5 particles with the Riesz repulsion 1/r² in a periodic 3D cell

5 identical classical particles lie in a periodic cell of volume 5, which is a cube. They and their images interact by v(r) = 1/r², in a uniform neutralizing background. Enclose e₀, the least value of the energy per particle e.

Bounds, including those on the frustration, are rounded outwards (lower ones down, upper ones up). Gaps come from the printed bounds.

The edges are 1.71, 1.71, 1.71, and the wave exp(2πik·x) with indices (n₁ n₂ n₃) has k² = q/2.924, where q = n₁² + n₂² + n₃². Take Ewald's split v = s + w with s = ∫ exp(−τr²) dτ over τ > π, and let a hat denote the Fourier transform. Then e = b + ½ Σ s(r) + ½ Σ m ŵ(k). The first sum is over a particle's partners and images, averaged over particles, and the second over k ≠ 0, with m = |Σ exp(2πik·x)|²/25. The constant is b = [−ŝ(0) − w(0)]/2 = −4.7124. Both sums are nonnegative, so e₀ ≥ −4.713.

A Bravais lattice fits if its reciprocal basis has integer indices with determinant ±5. The best found are:
basis | q | first three r (partners) | ½ Σ s | ½ Σ m ŵ | e, at most
(1 0 1) (1 −1 −1) (1 2 0) | 2, 3, 5 | 0.838 (2), 1.026 (2), 1.134 (2) | 0.214 | 0.191 | −4.307
(1 0 0) (0 1 2) (0 2 −1) | 1, 5, 5 | 0.765 (4), 1.081 (4), 1.529 (4) | 0.59 | 0.78 | −3.34
(1 0 1) (0 1 1) (1 2 −2) | 2, 2, 9 | 0.592 (2), 1.185 (2), 1.41 (6) | 0.96 | 0.44 | −3.31
(1 0 0) (0 1 1) (0 3 −2) | 1, 2, 13 | 0.484 (2), 0.967 (2), 1.233 (4) | 2.12 | 0.99 | −1.60
The best of 304 numerical descents is lower by 0.102. Its fractional coordinates are about (0 0 0), (0.34 0.34 0.34), (0.43 0.9 0.67), (0.67 0.43 0.9), (0.9 0.67 0.43). A particle's nearest partners average 2.4 at 0.94, 1.6 at 0.99, 1.2 at 1.07, 2.4 at 1.14 and 2.4 at 1.37, and its verified energy gives e₀ ≤ −4.409.

Following Delsarte and Yudin, move a function g(x) = Σ g_k cos(2πk·x)/5 from the first sum to the second. Both stay nonnegative if g lies below s summed over images and g_k ≥ −ŵ(k), and the bound rises by [g₀ − g(0)]/2. Linear programs find g, and Taylor bounds on boxes prove the inequality. Gaps are relative to the 0.303 between b and the upper bound. Unused waves have g_k = 0, so their ½ Σ m ŵ is dropped, which is listed for the best trial on the same scale. The relaxed (dual) optimum can give an unused wave an impossible m ≤ −0.002, and the first with k² < 5.5 is named.
q up to | waves | lower bound | gap | dropped | violated | seconds
1 | 6 | −4.618 | 69% | 49% | m(1 1 0) = −0.067 | 0.2
2 | 18 | −4.601 | 63% | 22% | m(3 1 0) = −0.0021 | 0.1
3 | 26 | −4.518 | 36% | 4.9% | m(3 1 0) = −0.0020 | 0.08
6 | 80 | −4.499 | 30% | under 0.1% | m(2 2 1) = −0.0090 | 0.2
10 | 146 | −4.498 | 29% | under 0.1% | – | 0.1
14 | 250 | no gain | – | under 0.1% | – | 0.1
So −4.498 ≤ e₀ ≤ −4.409.

Some waves of the best certificate, with m averaged over those related by symmetry (uncertified; 0 means zero within the solvers' tolerance):
indices | number | q | k | ŵ | ŵ + g_k | m, relaxed | m, trial
(1 0 0) | 6 | 1 | 0.585 | 0.766 | 0.839 | 0 | 0.0012
(1 1 0) | 12 | 2 | 0.827 | 0.145 | 0.111 | 0 | 0.095
(1 1 1) | 8 | 3 | 1.013 | 0.0345 | 0 | 0.60 | 0.37
(2 0 0) | 6 | 4 | 1.170 | 0.00905 | 0 | 0.51 | 0.16
(2 1 0) | 24 | 5 | 1.308 | 0.00251 | 0 | 0.14 | 0.28
(2 1 1) | 24 | 6 | 1.432 | 0.000723 | 0 | 0.22 | 0.25
(2 2 0) | 12 | 8 | 1.654 | 6.42×10⁻⁵ | 0 | 0.29 | 0.10
(2 2 1) | 24 | 9 | 1.754 | 1.96×10⁻⁵ | 9.6×10⁻⁵ | 0 | 0.066
(3 0 0) | 6 | 9 | 1.754 | 1.96×10⁻⁵ | 0 | 0.26 | 0.25
Over all waves, and from unrounded values, the trial's ½ Σ (ŵ + g_k) m is 75% of the gap, with 72% from (1 1 0), and its pairs' s − g is the rest.

The infinite fcc crystal has e = −4.537. This cell provably frustrates it, by between 0.039 and 0.13 per particle.